Bosons with attraction between neighbours on the kagome lattice at filling 1

Each site of the infinite kagome lattice (corner-sharing triangles) holds any number of bosons, n = b†b. A site has 4 neighbours.
H = −Σ_⟨ij⟩ K_ij − Σ_⟨ij⟩ n_i n_j + Σ u_i, with K_ij = b_i†b_j + h.c. and u = 8n(n − 1).
Bound e, the lowest energy per site at mean density ⟨n⟩ = 1.

Bounds and percentage ranges are rounded outwards (lower ends down, upper ends up). Gaps and other percentages come from the printed numbers.

Anderson's bound writes H as a sum of overlapping cluster Hamiltonians h, each at least its lowest level. Single bonds need no chemical potential here. Each h conserves N = Σ n, so small N can be diagonalized (levels at or near the minimum are rounded down, to certified floors). For the tail of large N, h is bounded by a sum of one-site floors, since ±K_ij ≤ n_i + n_j, and 2n_i n_j ≤ n_i² + n_j².
A bond has h = −K₁₂ − n₁n₂ + ¼(u₁ + u₂). On |1, 1⟩, |2, 0⟩ (symmetrized) it is [−1, −2; −2, 4]. For N = 0…2 the lowest levels are 0, −1, −1.7016. For whole n the floor is 1.5n² − 3n ≥ 1.5n − 3 on each end, so h ≥ 1.5N − 6, which is at least −1.5 from N = 3 on. So e ≥ 2 × (−1.7016) ≥ −3.404.

For the star of bonds around a site, let h be 0.67u − 2.02n at the centre, plus the mean of 0.33u + 1.37n − 2K − 2n n_centre over its 4 neighbours. For N = 0…10 the lowest levels are 0, −2.386, −2.906, −3.253, −3.448, −3.4558, −2.928, −2.159, −1.178, 0.038, 1.562. For whole n the floor is 4.36n² − 9.38n ≥ n − 6.02 on the centre and 0.41n² − 0.8175n ≥ n − 1.995 on each of 4 tips, so h ≥ N − 14, which is at least −3 from N = 11 on. The stars add up to H with u replaced by u − 0.65n, so e ≥ 0.65 − 3.4558 ≥ −2.806.

Trial states bound e from above. The best Gutzwiller product of one-site states that was found has probabilities P(0), P(1), … ≈ 0.090, 0.821, 0.088, 0.001, <0.001, … with |⟨b⟩| = 0.67. From its unrounded amplitudes, on-site energy 1.466, neighbours' interaction −2 and hopping −1.797 give e ≤ −2.331. Products of clusters of 2 sites, holding 1/4 of the bonds, give −2.366. Those of 3 sites, holding 1/2 of the bonds, give −2.420. A pair gas starts from n = 1 everywhere, with energy −2. Exciting a bond to (|2, 0⟩ + |0, 2⟩)/√2 costs Δ = 17, with matrix element τ = 2. Let ψ be the square root of a distribution that excites disjoint bonds with weight y² each, y = 0.11. As ψ ≥ 0 and no off-diagonal element of H is positive, other hops can be dropped, and a bond that is excited with probability w adds at most w(Δ − 2τ/y). The monomer–dimer recursion gives w ≥ 0.01116. With 2 bonds per site that adds at most −0.432, so e ≤ −2.432.

In the table, a cluster's bonds first have equal weights within a class, each with its share of its ends. Then each u, n, K_ij and n_i n_j gets its own weight. The chemical potential is optimized for every entry. Sectors up to the listed N are certified one by one, on symmetric states, which hold the lowest level by Perron–Frobenius. A double star is a bond and every bond that touches it. A star's rim is the bonds among its tips. 'With all neighbours' adds every adjacent site, and all bonds among them. An asterisk means that the tail's floor is reached, so a higher N could do better. Gaps from the reweighted bounds to −2.432 are relative to T = 0.812, the size of the retained hopping energy in the pair gas.
clusters | sites | N ≤ | states in the largest sector | e ≥ (equal) | e ≥ (reweighted) | gap | seconds
bonds | 2 | 24 | 13 | −3.404 | −3.404 | 120% | 0.06
triangles | 3 | 6 | 7 | −3.080 | −3.080 | 80% | 0.02
stars | 5 | 11 | 121 | −2.851 | −2.806 | 46% | 0.2
stars with their rims | 5 | 11 | 230 | −2.888 | −2.806 | 46% | 0.4
double stars | 7 | 15 | 9176 | −2.786 | −2.729 | 37% | 4
bonds with all neighbours | 7 | 15 | 9176 | −2.829 | −2.729* | 37% | 4
triangles with all neighbours | 9 | 19 | 74856 | −2.804 | −2.683* | 31% | 56

For the triangles with all neighbours, leaving the weights of n, of u or of the bonds unoptimized gives −2.686, −2.774 or −2.801. With all weights free, also making equivalent sites agree on every P(n) up to n = 4 adds nothing visible. Thus −2.683 ≤ e ≤ −2.432, and the Gutzwiller bound is too high by 12% to 44% of T.

With the hopping scaled by s, using reweighted stars:
s | e ≥ | Gutzwiller e ≤ | its largest |⟨b⟩|
1/4 | −2.034 | −2.000 | 0
1/2 | −2.157 | −2.000 | 0
3/4 | −2.406 | −2.017 | 0.37
5/4 | −3.352 | −2.865 | 0.78
3/2 | −4.011 | −3.519 | 0.83
2 | −5.538 | −5.023 | 0.89
As e is concave in s, the true hopping energy at s = 1 is at least (−5.538 + 2.432)/1 = −3.106 and at most (−2.432 + 2.157)/0.5 = −0.55.